Moment hierarchy for the spin-3/2 Heisenberg model on a five-coordinated tetragonal net, J = (0.5, 1, 0.3)

Spins 3/2 sit on an infinite five-coordinated tetragonal net. Its 3D cell has eight sites (A1 to A8), and A4(1,0,0) is A4 shifted by (1,0,0) cells. Each cell's 20 bonds form three symmetry classes:
class 1, J₁ = 0.5: A1–A4(1,0,0), A1–A7, A2–A3, A2–A6(0,0,−1), A3–A5, A4–A8(−1,0,−1), A5–A6, A7–A8 (making chains)
class 2, J₂ = 1: A1–A3(0,−1,0), A1–A3(1,−1,0), A2–A4, A2–A4(0,1,0), A5–A7, A5–A7(0,1,0), A6–A8, A6–A8(−1,0,0) (making chains)
class 3, J₃ = 0.3: A1–A2, A3–A7(−1,0,0), A4–A6(−1,−1,−1), A5–A8(−1,1,0) (making dimers)
H = Σ J Sᵢ·Sⱼ counts each bond once, with ħ = 1. Bound the ground-state energy per site, e.

Bounds and proved ranges are rounded outwards (lower ends down, upper ends up), and a tiny safety margin can shift even round values. Gaps and percentages come from the printed numbers.

Let c₁, c₂, c₃ be the means of ⟨S·S⟩ over each class. Then e = 0.5 c₁ + c₂ + 0.15 c₃. Squares give a first bound. Their four-spin terms cancel by S×S = iS, and an unbonded pair is given its extreme S·S.
Let S be A1's spin, and L₁ the sum over A4(1,0,0), A7, L₂ the sum over A3(0,−1,0), A3(1,−1,0) and L₃ the spin of A2. For U = −5.6 S − 0.7 L₁ − 1.5 L₂ − 0.4 L₃ + iS×(0.5 L₁ + L₂ + 0.3 L₃) and V = 8.5 + S·(0.5 L₁ + L₂ + 0.3 L₃),
  0 ≤ U†·U + V² = 189.85 + 20.99 S·L₁ + 41S·L₂ + 12.61 S·L₃ + 1.4275 L₁² + 5.85 L₁·L₂ + 1.685 L₁·L₃ + 6L₂² + 3.45 L₂·L₃ + 0.4975 L₃².
On average S·L₁ = 2c₁, S·L₂ = 2c₂, S·L₃ = c₃, L₁² ≤ 12, L₁·L₂ ≤ 9, L₁·L₃ ≤ 4.5, L₂² ≤ 12, L₂·L₃ ≤ 4.5 and L₃² = 3.75, so 41.98 c₁ + 82c₂ + 12.61 c₃ ≥ −356.603125.
Multiplying by 0.01191 gives e ≥ −4.24715 + R, with the remainder R = 0.00002 c₁ + 0.02338 c₂ − 0.00019 c₃ (rounded away from zero). Since c₁ ≥ −15/4, c₂ ≥ −15/4 and c₃ ≤ 9/4, R ≥ −0.08818. So e ≥ −4.3354.

Any state bounds e from above. These repeat a unit along the given cell vectors, perhaps with commuting or disjoint gates on top, so that interval arithmetic can evaluate them on the infinite lattice.
optimized unit | repeated by | e ≤
eight unentangled spins | (1,0,0) (0,1,0) (0,0,1) | −3.0375 + 10⁻⁶
eight spins with 20 commuting gates exp(−iθSᶻSᶻ), one a bond, in local axes | (1,0,0) (0,1,0) (0,0,1) | −3.4029
four 6-site clusters | (2,1,0) (1,−1,0) (0,1,1) | −3.3172
two 8-site clusters joined by five 2-site gates | (1,1,0) (1,0,−1) (1,−1,0) | −3.4086

The matrix ⟨P†Q⟩ over any list of operators is positive semidefinite in every state. A ground state averaged over symmetries keeps its energy, so entries can be equated under translations and 8 point operations, and many vanish or coincide by spin symmetries and time reversal. Optimizing over the remaining entries, or moments, is a semidefinite program, whose dual certificate is verified in interval arithmetic. The list is centred on A1, with 1 included, and reach is the sum of an operator's sites' distances from the centre, in bonds. For example, with A1, A7, A3(0,−1,0) as sites 0 to 2, the matrix's real part, summed over components, includes
P \ Q | S₀ | S₁ | S₂ | iS₀×S₁ | iS₀×S₂
S₀ | 15/4 | c₁ | c₂ | −c₁ | −c₂
S₁ | c₁ | 15/4 | ⟨S₁·S₂⟩ | c₁ | 0
S₂ | c₂ | ⟨S₁·S₂⟩ | 15/4 | 0 | c₂
iS₀×S₁ | −c₁ | c₁ | 0 | 225/16 − c₁ − ⟨(S₀·S₁)²⟩ | (15/4)⟨S₁·S₂⟩ − Re⟨(S₀·S₁)(S₀·S₂)⟩
iS₀×S₂ | −c₂ | 0 | c₂ | (15/4)⟨S₁·S₂⟩ − Re⟨(S₀·S₁)(S₀·S₂)⟩ | 225/16 − c₂ − ⟨(S₀·S₂)²⟩

rung | operators added (how many) | moments | e ≥ | relative gap to −3.4086 | uncertified c₁, c₂, c₃ | seconds
1 | Sᵢ to reach 1 (6) | 13 | −6.1876 | 82% | −3.75, −3.75, −3.75 | <0.1
2 | Sᵢ to reach 2 (24) | 78 | −5.0626 | 49% | −3.75, −3.75, 3.75 | <0.1
3 | Sᵢ·Sⱼ on bonds to reach 3 (25) | 236 | −5.0626 | 49% | −3.75, −3.75, 3.75 | <0.1
4 | Sᵢ×Sⱼ on bonds to reach 1 (5) | 236 | −3.6727 | 7.7% | −2.15, −2.74, 0.97 | <0.1
5 | rank-2 SᵢSⱼ on bonds to reach 1 (5) | 236 | −3.6727 | 7.7% | −2.15, −2.74, 0.97 | <0.1
6 | products of spins two steps apart to reach 2 (84) | 1237 | −3.6177 | 6.1% | −2.09, −2.69, 0.79 | 0.6
7 | three-spin products to reach 2 (40) | 1367 | −3.6058 | 5.8% | −2.10, −2.68, 0.85 | 0.9
8 | Sᵢ to reach 3 (67); Sᵢ·Sⱼ on bonds to reach 4 (34); Sᵢ×Sⱼ on bonds to reach 4 (34); rank-2 SᵢSⱼ on bonds to reach 4 (34) | 3551 | −3.5470 | 4.1% | −2.15, −2.68, 1.38 | 13
Rank 2 is the symmetric traceless part of the tensor product, and pairs two steps apart get all three products. Three-spin products live on connected triples, as Sᵢ(Sⱼ·Sₖ) and Sᵢ·(Sⱼ×Sₖ). The levels of a two-arm star require 2c₁ ≥ −6, but rungs 1, 2 and 3 have −7.50, −7.50 and −7.50. Rung 4 has −4.30.

Starting from rung 7's −3.6058, each group of operators is either dropped or extended by one shell, and the extensions' gains were used to choose rung 8:
operators | e ≥ if dropped | next reach (how many) | moments | e ≥ if extended
Sᵢ | −3.7330 | 3 (67) | 2604 | −3.5593
Sᵢ·Sⱼ on bonds | −3.6190 | 4 (34) | 1542 | −3.6048
Sᵢ×Sⱼ on bonds | −3.6527 | 3 (25) | 2178 | −3.5717
rank-2 SᵢSⱼ on bonds | −3.6058 | 3 (25) | 2178 | −3.6058
products of spins two steps apart | −3.6676 | 3 (138) | 2392 | −3.5951
three-spin products | −3.6177 | not run | – | –
Dropping Sᵢ costs most, 0.1272 or 65% of that rung's gap. Of the extensions that were run, that of Sᵢ gains most, 0.0465 or 24% of that rung's gap. Adding Sᵢ×Sⱼ on bonds gained 1.3899 at first, but only 0.0469 of that is lost by dropping them now.

Rung 8 raises the −4.3354 worked out above to −3.5470, with a separate certificate that isn't printed. So −3.5470 ≤ e ≤ −3.4086, which is 0.3711 to 0.5095 below the unentangled state's −3.0375. Minimizing and maximizing a mean under rung 7 and e ≤ −3.4086 bounds it too.
symmetry-averaged mean | rung 8, uncertified | best trial state | proved range
c₁ | −2.155 | −2.005 | −2.674 to −0.970
c₂ | −2.676 | −2.687 | −2.890 to −2.163
c₃ | 1.378 | 1.873 | −1.796 to 2.214
S·S on A1–A5(0,−1,0) (2 steps) | 1.854 | not run | 0.176 to 2.246
S·S on A1–A2(1,0,0) (2 steps) | 1.727 | not run | 0.006 to 2.231
S·S on A1–A1(0,1,0) (3 steps) | 1.609 | not run | ≥ −1.963
S·S on A1–A7(−1,0,0) (3 steps) | −1.682 | not run | not run
S·S on A1–A3(0,−2,0) (4 steps) | −1.610 | not run | not run

At other values of the spin S, rung 7 and a state with commuting gates, its repeating unit and angles chosen afresh for each row, give these bounds, beside the rung's uncertified means, all divided by S²:
S | e/S² ≥ | e/S² ≤ | relative gap | c₁ | c₂ | c₃ | S·S on A1–A5(0,−1,0)
1/2 | −2.1922 | −1.8887 | 16% | −0.89 | −1.73 | −0.10 | 0.57
1 | −1.7461 | −1.5996 | 9.2% | −0.91 | −1.31 | 0.15 | 0.68
2 | −1.5341 | −1.4703 | 4.3% | −0.95 | −1.14 | 0.53 | 0.82
5/2 | −1.4944 | −1.4455 | 3.4% | −0.96 | −1.11 | 0.63 | 0.86
3 | −1.4686 | −1.4292 | 2.8% | −0.97 | −1.09 | 0.70 | 0.88